²⁰⁵Pb in the i13/2–p3/2–f5/2–p1/2 shell model with a contact force, spin 1/2

²⁰⁵Pb is modelled as 23 neutrons outside an inert ¹⁸²Pb core, in the finite basis of the orbits 0i13/2, 2p3/2, 1f5/2 and 2p1/2 at ε = 0, 0.7, 1 and 1.6 MeV. They interact only through the contact force −C b³ δ(r₁ − r₂), for oscillator orbitals of length b, with C = 80 MeV. Bound E, the lowest of the 8 levels with spin I = 1/2 and either parity.

Bounds are rounded outwards (lower ones down, upper ones up). Gaps come from the printed numbers.

Some diagonal elements of the interaction V, in MeV:
p3/2–p3/2, J = 0, 2: −2.32, −0.46
p3/2–f5/2, J = 1…4: 0, −0.15, 0, −0.49
p3/2–p1/2, J = 1, 2: 0, −0.93
f5/2–f5/2, J = 0, 2, 4: −2.07, −0.47, −0.20
f5/2–p1/2, J = 2, 3: −0.51, 0
p1/2–p1/2, J = 0: −1.16
Between J = 0 pairs in i13/2, p3/2, f5/2, p1/2, V ≈ [−3.76, −1.02, −1.49, −0.72; −1.02, −2.32, −1.05, −1.64; −1.49, −1.05, −2.07, −0.74; −0.72, −1.64, −0.74, −1.16].

Average over all determinants of (i13/2)¹⁴ (p3/2)⁴ (f5/2)⁵. Pair counts times means of the unrounded V are 91·(−0.2891) for i13/2–i13/2, 56·(−0.1363) for i13/2–p3/2, 70·(−0.1621) for i13/2–f5/2, 6·(−0.7719) for p3/2–p3/2, 20·(−0.2144) for p3/2–f5/2 and 10·(−0.4145) for f5/2–f5/2. With Σε = 7.8, this centroid, taken without regard to spin, is −50.55.

H is the sum over 253 pairs of V + (ε₁ + ε₂)/22, whose lowest eigenvalues are at least −5.836 (J = 0⁺), −2.308 (J = 0⁺), −1.875 (J = 2⁺), −0.980 (J = 0⁺), −0.911 (J = 2⁺), −0.817 (J = 4⁺) and −0.532 (J = 7⁻). So E ≥ 253·(−5.836) ≥ −1476.51. By Sasaki's bound one pair state holds at most (23 − 1)/2 = 11 pairs, so filling the multiplets gives E ≥ 11·(−5.836) + 11·(−2.308) + 55·(−1.875) + 11·(−0.980) + 55·(−0.911) + 99·(−0.817) + 11·(−0.532) ≥ −340.33.

Minimizing ⟨H⟩ over two-body density matrices that obey necessary conditions gives a lower bound. Coupled to good angular momentum, the matrix has 67 entries, with ⟨I²⟩ = 3/4. D, Q and G require ⟨O†O⟩ ≥ 0 for O = aa, a†a† and a†a, and T1 and T2 require ⟨O†O + OO†⟩ ≥ 0 for a†a†a† and a†a†a, in blocks labelled by the rank and parity of O. Where a row's optimum clearly violates a block not yet imposed, one is named.
conditions | blocks, largest size | E ≥ | gap | violated eigenvalue | time
D | 15, 6 | −1049.61 | 30359% | G(1⁺): −51 | 30 ms
DQ | 30, 6 | −62.70 | 270% | G(1⁺): −0.26 | 50 ms
DG | 35, 9 | −56.80 | 91% | Q(0⁺): −0.69 | 80 ms
DQG | 50, 9 | −56.65 | 86% | T2(1/2⁻): −0.0034 | 0.1 s
+T1 | 80, 16 | −56.65 | 86% | T2(1/2⁻): −0.0034 | 0.2 s
+T2 | 115, 50 | −56.64 | 86% | – | 2 s
From above, diagonalization (111 states, 0.2 s) gives −53.83. So −56.64 ≤ E ≤ −53.83 MeV, with the lower bound from the +T2 row, whose own certificate isn't printed. Gaps to that upper bound are shares of 3.28 MeV, the trial state's gain below the centroid.

In the trial state, the DQG certificate's squares make up its gap of 2.82 MeV (G 100%, Q under 1%). Of its 20 G blocks, these matter most. Listed, from unrounded values, are the lowest eigenvalue at the DQ optimum, the MeV lost if the block is dropped, its squares' value in the trial state, and the main transitions in its leading square.
block | eigenvalue | loss | value | transitions
(1⁺) | −0.26 | 0.54 | 1.20 | 29% f5/2→p3/2, 23% p1/2→p3/2, 16% p3/2→f5/2
(3⁺) | −0.19 | 0.12 | 0.33 | 64% p3/2→p3/2, 10% f5/2→p1/2, 10% p1/2→f5/2
(9⁺) | −0.01 | 0.014 | <0.001 | 100% i13/2→i13/2
(5⁺) | −0.15 | 0.0067 | <0.001 | 100% i13/2→i13/2

The orbits' occupations (uncertified), and the number of pairs in the fullest J = 0 state:
optimum | i13/2 | p3/2 | f5/2 | p1/2 | pairs
DQ | 13.11 | 3.30 | 5.10 | 1.48 | 3.33
DQG | 12.93 | 3.58 | 4.86 | 1.63 | 2.17
+T1 | 12.93 | 3.58 | 4.86 | 1.63 | 2.17
+T2 | 12.92 | 3.58 | 4.87 | 1.63 | 2.17
diagonalization | 13.22 | 3.72 | 5.05 | 1.00 | 1.80

The lowest level of each of these spins, with the same H, has these two lower bounds and upper bound:
I | DQG | +T2 | E ≤
1/2 | −56.65 | −56.64 | −53.83
3/2 | −56.62 | −56.58 | −53.12
5/2 | −56.57 | −56.48 | −54.28
7/2 | −56.48 | −56.34 | −50.80
9/2 | −56.34 | −56.13 | −50.91
11/2 | −56.17 | −55.87 | −50.13
13/2 | −55.92 | −55.54 | −53.53
These figures can't order I = 1/2, 3/2, 7/2, 9/2, 11/2 or 13/2 against I = 5/2.